Barta and Temple with polynomials for a Coulomb-plus-quadratic potential in a ball

(a) A particle in the unit ball, with ψ = 0 on the boundary, has H = −∇² + V with V = 1/r − 30r² (ħ²/2m = 1). E₀ is its lowest energy with angular momentum ℓ = 1. Enclose E₀.
(b) As in (a), with V = 2/r − 30r².
(c) As in (a), with V = 4/r − 30r².

Bounds are rounded outwards (lower ones down, upper ones up), and the second level without V is rounded down. Gaps and percentages come from the rounded numbers as printed.

(a) Writing ψ = rYf(r), with Y a spherical harmonic, makes f a radial function in 5 dimensions, with ∇²f = f″ + 4f′/r and weight r⁴.

If f > 0 inside, Barta's inequality gives E₀ ≥ inf U, where U = Hf/f.

For f = (1 − r)(1 + r) = 1 − r², Hf = 1/r + 10 − r − 30r² + 30r⁴, and
  r(1 − r)(1 + r)(U − 6) = 1 + 4r − r² − 24r³ + 30r⁵ = (r − 2/3)²(11/5 + 16r + 40r² + 30r³) + (16/45)(r − 1/4)² ≥ 0
so E₀ ≥ 6.

Without V the second level of this sector is j² > 59, with j the second zero of the Bessel function of order 3/2. As
  r(V + 29) = 1 + 29r − 30r³ = (1 − r)(1 + 30r + 30r²) ≥ 0
H's second level is E₁ ≥ 59 − 29 = 30 = ρ. If E₁ ≥ ρ, then (H − E₀)(H − ρ) ≥ 0, so a state of mean energy η < ρ and variance σ² gives Temple's bounds η − σ²/(ρ − η) ≤ E₀ ≤ η.

For f = 1 − r, (H − 10)f = 5/r − 11 + 10r − 30r² + 30r³. Averaging over the normalized measure, ⟨rⁿ⟩ = 5/(n + 5). Then
  ‖f‖² = ⟨1 − 2r + r²⟩ = 1 − 5/3 + 5/7 = 1/21
  (f, (H − 10)f) = ⟨5/r − 16 + 21r − 40r² + 60r³ − 30r⁴⟩ = 25/4 − 16 + 35/2 − 200/7 + 75/2 − 50/3 = 1/84
  ‖(H − 10)f‖² = ⟨25/r² − 110/r + 221 − 520r + 1060r² − 1260r³ + 1500r⁴ − 1800r⁵ + 900r⁶⟩ = 125/3 − 275/2 + 221 − 1300/3 + 5300/7 − 1575/2 + 2500/3 − 900 + 4500/11 = 901/231
so η = 10 + (1/84)/(1/21) = 41/4 and σ² = (901/231)/(1/21) − (1/4)² = 14405/176. Thus E₀ ≥ 41/4 − (14405/176)/(30 − 41/4) = 5306/869 > 6.10.

So 6.10 ≤ E₀ ≤ 10.25, a gap of 20% of the kinetic energy (21.1). Numerically (uncertified) E₀ ≈ 9.911. On the same scale the lower bounds 6.00 and 6.10 miss it by 19% and 18%, and the upper by 1.6%.

(b) For f = (1 − r)(1 + r) = 1 − r², Hf = 2/r + 10 − 2r − 30r² + 30r⁴, and
  r(1 − r)(1 + r)(U − 15/2) = 2 + 5r/2 − 2r² − 45r³/2 + 30r⁵ = r(r − 2/3)²(35/2 + 40r + 30r²) + (32/9)(r − 3/4)² + r/18 ≥ 0
so E₀ ≥ 15/2 = 7.5.

As
  r(V + 28) = 2 + 28r − 30r³ = (1 − r)(2 + 30r + 30r²) ≥ 0
H's second level is E₁ ≥ 59 − 28 = 31 = ρ.

For f = 1 − r, (H − 12)f = 6/r − 14 + 12r − 30r² + 30r³. Averaging over the normalized measure, ⟨rⁿ⟩ = 5/(n + 5). Then
  ‖f‖² = ⟨1 − 2r + r²⟩ = 1 − 5/3 + 5/7 = 1/21
  (f, (H − 12)f) = ⟨6/r − 20 + 26r − 42r² + 60r³ − 30r⁴⟩ = 15/2 − 20 + 65/3 − 30 + 75/2 − 50/3 = 0
  ‖(H − 12)f‖² = ⟨36/r² − 168/r + 340 − 696r + 1344r² − 1560r³ + 1620r⁴ − 1800r⁵ + 900r⁶⟩ = 60 − 210 + 340 − 580 + 960 − 975 + 900 − 900 + 4500/11 = 45/11
so η = 12 and σ² = (45/11)/(1/21) = 945/11. Thus E₀ ≥ 12 − (945/11)/(31 − 12) = 1563/209 > 7.4.

So 7.5 ≤ E₀ ≤ 12.0, a gap of 21% of the kinetic energy (21.2). Numerically (uncertified) E₀ ≈ 11.59. On the same scale the lower bounds 7.5 and 7.4 miss it by 19% and 20%, and the upper by 1.9%.

(c) For f = (1 − r)(1 + 2r) = 1 + r − 2r², Hf = 24 − 8r − 30r² − 30r³ + 60r⁴, and
  (1 − r)(1 + 2r)(U − 94/9) = 122/9 − 166r/9 − 82r²/9 − 30r³ + 60r⁴ = (r − 2/3)²(61/2 + 50r + 60r²) + 7r²/18 ≥ 0
so E₀ ≥ 94/9 > 10.4.

As
  r(V + 26) = 4 + 26r − 30r³ = (1 − r)(4 + 30r + 30r²) ≥ 0
H's second level is E₁ ≥ 59 − 26 = 33 = ρ.

For f = 1 − r, (H − 16)f = 8/r − 20 + 16r − 30r² + 30r³. Averaging over the normalized measure, ⟨rⁿ⟩ = 5/(n + 5). Then
  ‖f‖² = ⟨1 − 2r + r²⟩ = 1 − 5/3 + 5/7 = 1/21
  (f, (H − 16)f) = ⟨8/r − 28 + 36r − 46r² + 60r³ − 30r⁴⟩ = 10 − 28 + 30 − 230/7 + 75/2 − 50/3 = −1/42
  ‖(H − 16)f‖² = ⟨64/r² − 320/r + 656 − 1120r + 1936r² − 2160r³ + 1860r⁴ − 1800r⁵ + 900r⁶⟩ = 320/3 − 400 + 656 − 2800/3 + 9680/7 − 1350 + 3100/3 − 900 + 4500/11 = 1066/231
so η = 16 + (−1/42)/(1/21) = 31/2 and σ² = (1066/231)/(1/21) − (1/2)² = 4253/44. Thus E₀ ≥ 31/2 − (4253/44)/(33 − 31/2) = 3841/385 > 9.9.

So 10.4 ≤ E₀ ≤ 15.5, a gap of 24% of the kinetic energy (21.5). Numerically (uncertified) E₀ ≈ 14.92. On the same scale the lower bounds 10.4 and 9.9 miss it by 21% and 23%, and the upper by 2.7%.